The ground-state spin of Cr₈Ni₃ as a polyhedron of 4 triangles, 2 pentagons and 2 hexagons

Sites 1, 3, 4, 5, 7, 8, 9, 11 are Cr³⁺ (s = 3/2); sites 2, 6, 10 are Ni²⁺ (s = 1). H = Σ J Sᵢ·Sⱼ over 17 bonds (model values, cm⁻¹):
J = 12 on 1–3, 2–10, 4–5, 7–8, 9–11
J = 8 on 1–2, 2–3, 4–6, 5–6, 6–7, 6–8, 9–10, 10–11
J = 4 on 1–7, 3–4, 5–11, 8–9
Without diagonalizing, which total spin from 0 to 15 has the least energy E(S)? M is the total Sᶻ.

Bounds are rounded outwards (lower ones down, upper ones up) unless marked “about”. Differences and the percentage come from the printed bounds.

Lieb–Mattis fails on the loop 1–2–3–1, with its 3 antiferromagnetic bonds. A best collinear state turns 2, 3, 5, 7, 9 down and frustrates 2–3, 4–6, 6–8, 10–11, for an energy −252 + 2×48 = −156 and |M| = 1.

S(A) sums the spins on the sites A, and a ⊗ b → c gives the sizes of two spins and of their sum. In a coupled state Sᵢ acts as gᵢS(A) (projection theorem), with g = 1 at first. Joining A to B adds the energy K times the product S(A)·S(B), where K = Σ J gᵢgⱼ over the bonds between them:
  S₉ with S₁₁, 3/2 ⊗ 3/2 → 0: product (0 − 3.75 − 3.75)/2 = −3.75, K = 12, energy −45.
  S₂ with S₁₀, 1 ⊗ 1 → 0: product (0 − 2 − 2)/2 = −2, K = 12, energy −24.
  S₅ with S₆, 3/2 ⊗ 1 → 3/2: product (3.75 − 3.75 − 2)/2 = −1, K = 8, energy −8; g scales by (3.75 − 1)/3.75 = 11/15 and 4/15.
  S₄ with S(5,6), 3/2 ⊗ 3/2 → 0: product (0 − 3.75 − 3.75)/2 = −3.75, K = 12×(11/15) + 8×(4/15) = 164/15, energy −41.
  S₇ with S₈, 3/2 ⊗ 3/2 → 0: product (0 − 3.75 − 3.75)/2 = −3.75, K = 12, energy −45.
  S₁ with S₃, 3/2 ⊗ 3/2 → 0: product (0 − 3.75 − 3.75)/2 = −3.75, K = 12, energy −45.
So min E ≤ −3×45 − 24 − 8 − 41 = −208, with S = 0. A matrix-product state certifies E(0) ≤ −228.83. Any sector with a lower bound above that is out.

Split H − 28M into solvable pieces, whose minima add up to a lower bound. M′ is a piece's own M:
  4 S₁·S₃ − 6M′ is least at 3/2 ⊗ 3/2 → 1: 4×(−2.75) − 6×1 = −17; likewise S₉·S₁₁
  4 S₁·S₇ − 6M′ is least at 3/2 ⊗ 3/2 → 1: 4×(−2.75) − 6×1 = −17; likewise S₃·S₄, S₅·S₁₁ and S₈·S₉
  12 S₂·S₁₀ − 12M′ is least at 1 ⊗ 1 → 0: 12×(−2) − 12×0 = −24
  4 S₄·S₅ − 8M′ is least at 3/2 ⊗ 3/2 → 1: 4×(−2.75) − 8×1 = −19; likewise S₇·S₈
  4 S(1,2,3)² − 16M′ is least at spin 1: 4×2 − 16×1 = −8; likewise S(9,10,11)²
  4 S(4,5,6)² − 14M′ is least at spin 1: 4×2 − 14×1 = −6; likewise S(6,7,8)²
Bonds in several pieces get their full J: 8 + 4 = 12 on 1–3, 4–5 (and bonds equivalent by symmetry). The pieces' fields total 16 + 2×6 = 28 on 1, 3, 9, 11; 16 + 12 = 28 on 2, 10; 14 + 8 + 6 = 28 on 4, 5, 7, 8; 2×14 = 28 on 6. Subtract the squares' s(s+1) terms, 152. The sum is −2×17 − 4×17 − 24 − 2×19 − 2×8 − 2×6 − 152 = −344, so at M = S, E(S) ≥ −344 + 28S. That reaches −228.83 at S ≈ 4.11, and excludes S ≥ 5.

A moment bound minimizes ⟨H⟩ requiring only ⟨O†O⟩ ≥ 0 for spin polynomials O of a given degree (at degree 3, scalars and vectors on connected sites), and that S² acts as S(S+1) in the moments used. Optimality adds two facts about a sector's lowest state: ⟨[H, Sᵢ·Sⱼ×Sₖ]⟩ = 0, and ⟨[O, [H, O]]⟩ ≥ 0 for O = Σ c Sᵢ·Sⱼ. Certified bounds on E(S) (costs are for S = 0), with a dash where one wasn't run:
S | multiplets | degree 1 (18 moments, <0.1 s) ≥ | degree 2 (436, 0.4 s) ≥ | + optimality (436, 0.7 s) ≥ | + degree 3 (1891, 4 s) ≥ | trial ≤
0 | 7669 | −284.02 | −233.88 | −232.90 | −230.00 | −228.83
1 | 21,358 | −280.48 | −230.17 | −229.16 | −226.72 | −224.93
2 | 30,655 | −273.16 | −222.26 | – | – | –
3 | 34,237 | −262.11 | −210.10 | – | – | –
4 | 32,457 | −247.32 | −193.68 | – | – | –
The spins not listed are already excluded.

Degree 1 removes none; degree 2 removes S = 2, 3 and 4; optimality removes none; degree 3 removes S = 1. E(0) is enclosed to 1.17 cm⁻¹ (0.51% of 228.83). So the ground state has S = 0, and not the collinear 1. The lowest level of another spin lies between −226.72 + 228.83 = 2.11 and −224.93 + 230 = 5.07 cm⁻¹ higher. In H − hM, no higher spin crosses before h = 2.11 cm⁻¹, about 2.3 T at g = 2 (0.9337 cm⁻¹ per tesla).

Uncertified, symmetrized ⟨Sᵢ·Sⱼ⟩ at S = 0 in the last relaxation (trial state in brackets), for one bond of each symmetry class: −0.29 (−0.23) on 1–2, −3.22 (−3.24) on 1–3, −2.02 (−2.05) on 1–7, −1.82 (−1.88) on 2–10, −3.02 (−3.00) on 4–5, −0.52 (−0.51) on 4–6.